Choosing moments to bound the energy of an acyclic C₁₂H₁₄ non-Kekulé diradical in the Hubbard model

The molecule is C₁₂H₁₄, with the SMILES [CH2]C(=C)C(C([CH2])=C)=C(C=C)C=C. Its 12 carbons, numbered in that order, have one π orbital each, and the 11 bonds are 1–2–3, 4–5–6, 8–9–10, 11–12, 2–4, 4–8, 5–7 and 8–11. The Hamiltonian is H = −t Σ hᵢⱼ + U Σ nᵢ↑nᵢ↓, where hᵢⱼ = Σσ (c†ᵢσ cⱼσ + h.c.) hops along a bond. Here t = 1 and U = 8, so energies are in units of t.

E₀ is the lowest energy of this finite lattice model with 12 π electrons. Which of 10 families of constraints raise a lower bound on it most cheaply?

Bounds are rounded outwards (lower ones down, upper ones up). Unless stated otherwise, gaps and percentages come from the printed numbers.

The Hückel levels are ±2.275, ±1.637, ±1.414, ±1, ±0.380 and 0 (twice), so 12 free electrons leave an open shell, with two in the two orbitals at 0, at a total of −13.41. With the interaction, the best determinant found, with Sᶻ = 1, gives E₀ ≤ −2.6956, and a Lanczos vector of spin 1 over 853,776 determinants gives E₀ ≤ −3.5332. Their difference, 0.8376, serves as the correlation energy.

A ground state makes the matrix ⟨A†B⟩ positive semidefinite for A, B in any list of operators, and has ⟨A†(Σnᵢ − 12)⟩ = 0, so the least ⟨H⟩ under these conditions is a lower bound. The first list has 1, cᵢσ, nᵢ, nᵢ↑nᵢ↓, cᵢ↑cᵢ↓, the spins Sᵢ and their adjoints. Averaging over spin rotations, particle–hole conjugation and the 16 permutations of the atoms that preserve H leaves 105 unknown moments, and the bound is −13.4119, which up to rounding is no better than dropping the interaction. No state has the optimal moments found. They make atom 2 empty, single and double with probabilities p₀ = 0.000, p₁ = 1.000 and p₂ = 0.000, for which Cauchy–Schwarz limits √(⟨h₁₂⟩² + ⟨h₂₃⟩² + ⟨h₂₄⟩²) to √(8p₁)(√p₀ + √p₂) = 0.00, yet they have √(1.292² + 1.292² + 0.784²) = 1.99.

At atom 2 the equations of motion are
  [c₂↑, H] = −c₁↑ − c₃↑ − c₄↑ + 8n₂↓c₂↑,
  [n₂↓c₂↑, H] = 8n₂↓c₂↑ − (n₂↓c₁↑ − S⁻₂c₁↓ + c†₁↓c₂↑c₂↓) − (n₂↓c₃↑ − S⁻₂c₃↓ + c†₃↓c₂↑c₂↓) − (n₂↓c₄↑ − S⁻₂c₄↓ + c†₄↓c₂↑c₂↓).
They suggest some of these 10 candidates, each taken together with adjoints, spin-rotated images and i ↔ j:
- Hubbard operators: nᵢ↓cᵢ↑ on the 12 atoms
- bond hops: c†ᵢσ cⱼσ′ on the 11 bonds
- spin-dressed electrons: Sᶻᵢcⱼ↑ + S⁻ᵢcⱼ↓ on the 11 bonds
- charge-dressed electrons: nᵢcⱼ↑ on the 11 bonds
- spin-3/2 operators: S⁺ᵢcⱼ↓ on the 11 bonds
- spin twists: Sᵢ×Sⱼ on the 11 bonds
- distant spin dressings: Sᶻᵢcₖ↑ + S⁻ᵢcₖ↓ on the 14 pairs i, k two bonds apart
- distant hops: c†ᵢσ cₖσ′ on the 14 pairs i, k two bonds apart
- three-site operators: the spin-½ parts of c†cc, one factor per atom, on the 14 connected triples
- two-site density matrices: ρ ⪰ 0 on the 11 bonds

Each round tries every candidate left. The table gives the share of the remaining gap that it closes, and in brackets the moments that it adds. Of those that close at least 2% and a third of the round's largest share, the best per added moment is kept. A row ends when its family is kept. We stop after six rounds. Figures for sets whose bounds aren't printed use unrounded values.

candidate | round 1 | round 2 | round 3 | round 4 | round 5 | round 6
Hubbard operators | 88% (28) | 74% (23)
bond hops | 88% (90) | 76% (90) | 19% (90) | 20% (83) | 0% (83) | 1% (72)
spin-dressed electrons | 0% (59) | 46% (54) | 59% (83)
charge-dressed electrons | 81% (59) | 60% (54) | 20% (83) | 3% (119) | 4% (119) | 7% (157)
spin-3/2 operators | 0% (41) | 24% (36) | 7% (36) | 54% (18)
spin twists | 0% (17) | 43% (17) | 14% (17) | 49% (17) | 1% (17) | 8% (17)
distant spin dressings | 0% (76) | 31% (76) | 22% (109) | 68% (167) | 31% (157)
distant hops | 0% (171) | 23% (171) | 7% (160) | 53% (143) | 9% (143) | 0.1% (127)
three-site operators | 0% (356) | 28% (356) | 15% (442) | 65% (588) | 25% (583) | 13% (719)
two-site density matrices | 55% (5)

round | added | moments | largest block | seconds for the kept set | E₀ ≥ | gap/correlation energy
1 | two-site density matrices | 110 | 7 | 0.2 | −7.9720 | 530%
2 | Hubbard operators | 133 | 12 | 0.2 | −4.6700 | 136%
3 | spin-dressed electrons | 216 | 22 | 0.2 | −4.0040 | 56%
4 | spin-3/2 operators | 234 | 22 | 0.2 | −3.7480 | 26%
5 | distant spin dressings | 391 | 33 | 0.3 | −3.6823 | 18%
6 | spin twists | 408 | 33 | 0.4 | −3.6709 | 16%

The spin-dressed electrons work together with the two-site density matrices: they raise the bound by under 0.001 in round 1, but by 2.027 in round 2. Once the Hubbard operators are in, the gain from bond hops falls from 3.365 to 0.217. Leaving one family out of the final set multiplies its gap by 1.01 (two-site density matrices), 14 (Hubbard operators), 6.1 (spin-dressed electrons), 1.00 (spin-3/2 operators), 1.55 (distant spin dressings) and 1.08 (spin twists).

Here are some uncertified moments of the optima found, beside the symmetry-averaged trial state's. Some spin correlations are left out.

moment | round 1 | round 2 | round 6 | trial state
⟨n₁↑n₁↓⟩ | 0.038 | 0.021 | 0.020 | 0.020
⟨n₂↑n₂↓⟩ | 0.045 | 0.058 | 0.051 | 0.049
⟨n₄↑n₄↓⟩ | 0.045 | 0.050 | 0.049 | 0.046
⟨n₈↑n₈↓⟩ | 0.045 | 0.054 | 0.049 | 0.046
⟨n₉↑n₉↓⟩ | 0.045 | 0.042 | 0.039 | 0.037
⟨h₁₂⟩ | 1.048 | 0.767 | 0.632 | 0.638
⟨h₂₄⟩ | 1.069 | 0.665 | 0.535 | 0.449
⟨h₄₈⟩ | 1.141 | 0.680 | 0.687 | 0.671
⟨h₈₉⟩ | 1.141 | 0.710 | 0.534 | 0.463
⟨h₉,₁₀⟩ | 1.141 | 0.832 | 0.802 | 0.820
⟨S₁·S₂⟩ | – | – | −0.400 | −0.419
⟨S₂·S₄⟩ | – | – | −0.258 | −0.210
⟨S₄·S₈⟩ | – | – | −0.412 | −0.434
⟨S₈·S₉⟩ | – | – | −0.275 | −0.229

The mean occupations per one-electron orbital, each rounded on its own, are:

level | round 1 | round 2 | round 6 | trial state
−2.275 | 1.945 | 1.751 | 1.618 | 1.597
−1.637 | 1.830 | 1.633 | 1.530 | 1.494
−1.414 | 2.000 | 1.577 | 1.482 | 1.467
−1.000 | 1.867 | 1.447 | 1.432 | 1.426
−0.380 | 1.602 | 1.187 | 1.241 | 1.228
0.000 | 1.000 | 1.000 | 1.000 | 1.000
0.380 | 0.398 | 0.813 | 0.759 | 0.772
1.000 | 0.133 | 0.553 | 0.568 | 0.574
1.414 | 0.000 | 0.423 | 0.519 | 0.533
1.637 | 0.170 | 0.367 | 0.469 | 0.506
2.275 | 0.055 | 0.249 | 0.382 | 0.403

With the multipliers checked in interval arithmetic, the families kept give −3.6709 ≤ E₀ ≤ −3.5332. For other values of U, here is the bracket with the first list and Hubbard operators, and the share of it that one more family closes.

U | 1 | 2 | 4 | 16
E₀ ≤ | −10.918 | −8.914 | −6.147 | −1.842
E₀ ≥ | −11.233 | −9.574 | −7.239 | −2.615
bond hops | 1% | 9% | 15% | 8%
spin-dressed electrons | 63% | 61% | 58% | 61%
charge-dressed electrons | 16% | 18% | 20% | 17%
spin-3/2 operators | 0% | 0% | 0% | 0%
spin twists | 0% | 0% | 0% | 0%
distant spin dressings | 65% | 53% | 36% | 11%
distant hops | 0% | 0% | 0% | 0%
three-site operators | 12% | 14% | 14% | 5%
two-site density matrices | 0% | 0% | 0% | 0%